Landau levels with both Rashba and Dresselhaus coupling

An electron in the continuum plane has H = ½π² + 0.4(σ_xπ_y − σ_yπ_x) + 0.8(σ_xπ_x − σ_yπ_y) − 0.25σ_z, with π = p + ½(−y, x) for a field B = 1, Pauli matrices σ and ħ = m = e = 1. With n the Landau index, the parity (−1)ⁿσ_z is conserved. Enclose E, the second Landau level of parity −1.

Bounds, including intermediate ones, are rounded outwards (lower ones down, upper ones up). Relative gaps and percentages come from the printed numbers.

The state (n, σ_z) has energy (n + ½) − 0.25σ_z. The Rashba term joins (n, ↑) to (n + 1, ↓), with the squared element 2·1·0.4²(n + 1) = 0.32(n + 1). The Dresselhaus term joins (n, ↓) to (n + 1, ↑), with 1.28(n + 1). The sector is a chain with energies aᵢ and bonds bᵢ from i to i + 1:
i | n, spin | aᵢ | bᵢ²
0 | 0, ↓ | 0.75 | 1.28
1 | 1, ↑ | 1.25 | 0.64
2 | 2, ↓ | 2.75 | 3.84
3 | 3, ↑ | 3.25 | 1.28
4 | 4, ↓ | 4.75 | 6.4
5 | 5, ↑ | 5.25 | 1.92
6 | 6, ↓ | 6.75 | 8.96
7 | 7, ↑ | 7.25 | 2.56
8 | 8, ↓ | 8.75 | 11.52
9 | 9, ↑ | 9.25 | 3.2
10 | 10, ↓ | 10.75 | 14.08
11 | 11, ↑ | 11.25 | 3.84

Cutting the chain gives upper bounds. For lower bounds, Cauchy–Schwarz trades each bond b of the tail for shifts −w and −b²/w of its two sites. If the tail then stays above ε, there are at most as many levels below ε as negative pivots dᵢ = aᵢ − ε − bᵢ²/dᵢ₊₁.

Keep 5 sites, with w alternating between 1.6 and 0.44 from b₄ on. Site 5 becomes 5.25 − 0.44 − 6.4/1.6 ≥ 0.810, and site 6 becomes 6.75 − 1.6 − 1.92/0.44 ≥ 0.786. Every two sites these rise by 0.40 and 0.55. At ε = 0.767:
  d₄ = 3.983 − 1.6 ≈ 2.383
  d₃ = 2.483 − 1.28/2.383 ≈ 1.94586
  d₂ = 1.983 − 3.84/1.94586 ≈ 0.00958
  d₁ = 0.483 − 0.64/0.00958 ≈ −66.3
  d₀ = −0.017 + 1.28/66.3 ≈ 0.0023
With one negative pivot, E ≥ 0.767. The plain cut at ε = 0.850 has
  d₄ = 3.9
  d₃ = 2.4 − 1.28/3.90 ≈ 2.071795
  d₂ = 1.9 − 3.84/2.071795 ≈ 0.04653
  d₁ = 0.4 − 0.64/0.04653 ≈ −13.35
  d₀ = −0.1 + 1.28/13.35 ≈ −0.0041
With two negative pivots, E ≤ 0.850.

Keep 10 sites, with w alternating between 0.38 and 1.4 from b₉ on. Site 10 becomes 10.75 − 1.4 − 3.2/0.38 ≥ 0.9289473, and site 11 becomes 11.25 − 0.38 − 14.08/1.4 ≥ 0.8128571. Every two sites these rise by 0.32 and 0.17. At ε = 0.7692150:
  d₉ = 8.480785 − 0.38 ≈ 8.1008
  d₈ = 7.980785 − 11.52/8.1008 ≈ 6.5587
  d₇ = 6.480785 − 2.56/6.5587 ≈ 6.090464
  d₆ = 5.980785 − 8.96/6.090464 ≈ 4.509633
  d₅ = 4.480785 − 1.92/4.509633 ≈ 4.0550297
  d₄ = 3.980785 − 6.4/4.0550297 ≈ 2.40249816
  d₃ = 2.480785 − 1.28/2.40249816 ≈ 1.94800624
  d₂ = 1.980785 − 3.84/1.94800624 ≈ 0.0095387
  d₁ = 0.480785 − 0.64/0.0095387 ≈ −66.614
  d₀ = −0.019215 + 1.28/66.614 ≈ 0.00000018
With one negative pivot, E ≥ 0.7692150. The plain cut at ε = 0.7692177 has
  d₉ = 8.4807823
  d₈ = 7.9807823 − 11.52/8.4807823 ≈ 6.6224170464
  d₇ = 6.4807823 − 2.56/6.6224170464 ≈ 6.0942164915
  d₆ = 5.9807823 − 8.96/6.0942164915 ≈ 4.5105358766
  d₅ = 4.4807823 − 1.92/4.5105358766 ≈ 4.0551122571
  d₄ = 3.9807823 − 6.4/4.0551122571 ≈ 2.4025275948
  d₃ = 2.4807823 − 1.28/2.4025275948 ≈ 1.9480100635
  d₂ = 1.9807823 − 3.84/1.9480100635 ≈ 0.009539917
  d₁ = 0.4807823 − 0.64/0.009539917 ≈ −66.60576
  d₀ = −0.0192177 + 1.28/66.60576 ≈ −0.00000014
With two negative pivots, E ≤ 0.7692177.

In exact arithmetic, with gaps relative to the cyclotron energy 1:
sites | first w | lower | upper | relative gap | seconds
2 | 0.9 | 0.2 | 2.2 | 2.0 | 0.03
3 | 2.1 | 0.6 | 1.8 | 1.2 | 0.05
4 | 0.56 | 0.75 | 0.97 | 0.22 | 0.04
5 | 1.6 | 0.767 | 0.850 | 0.083 | 0.04
6 | 0.43 | 0.769 | 0.781 | 0.012 | 0.03
8 | 0.4 | 0.76920 | 0.76947 | 2.7e-4 | 0.04
10 | 0.38 | 0.7692150 | 0.7692177 | 2.7e-6 | 0.04
12 | 0.37 | 0.769215085 | 0.769215102 | 1.7e-8 | 0.03

The eigenstate's weights on sites 0 to 9 are about 0.1744, 5.0e-5, 0.3537, 0.3579, 0.0794, 0.0309, 0.0029, 7.0e-4, 4.2e-5 and 7.3e-6 (uncertified). They give ⟨σ_z⟩ ≈ −0.221. Second-order perturbation theory from site 1 gives 1.25 + 1.28/0.5 − 0.64/1.5 ≈ 3.383, which is above the best upper bound by 261% of 1.

The first three levels of each parity:
parity | level | lower | upper
+1 | 1 | −0.19486 | −0.19485
+1 | 2 | 0.54577 | 0.54578
+1 | 3 | 1.50939 | 1.50940
−1 | 1 | −0.30577 | −0.30576
−1 | 2 | 0.76921 | 0.76922
−1 | 3 | 1.98274 | 1.98275
The ground level has parity −1, and the first gap lies between 0.11090 and 0.11092, against 0.5 without spin–orbit coupling.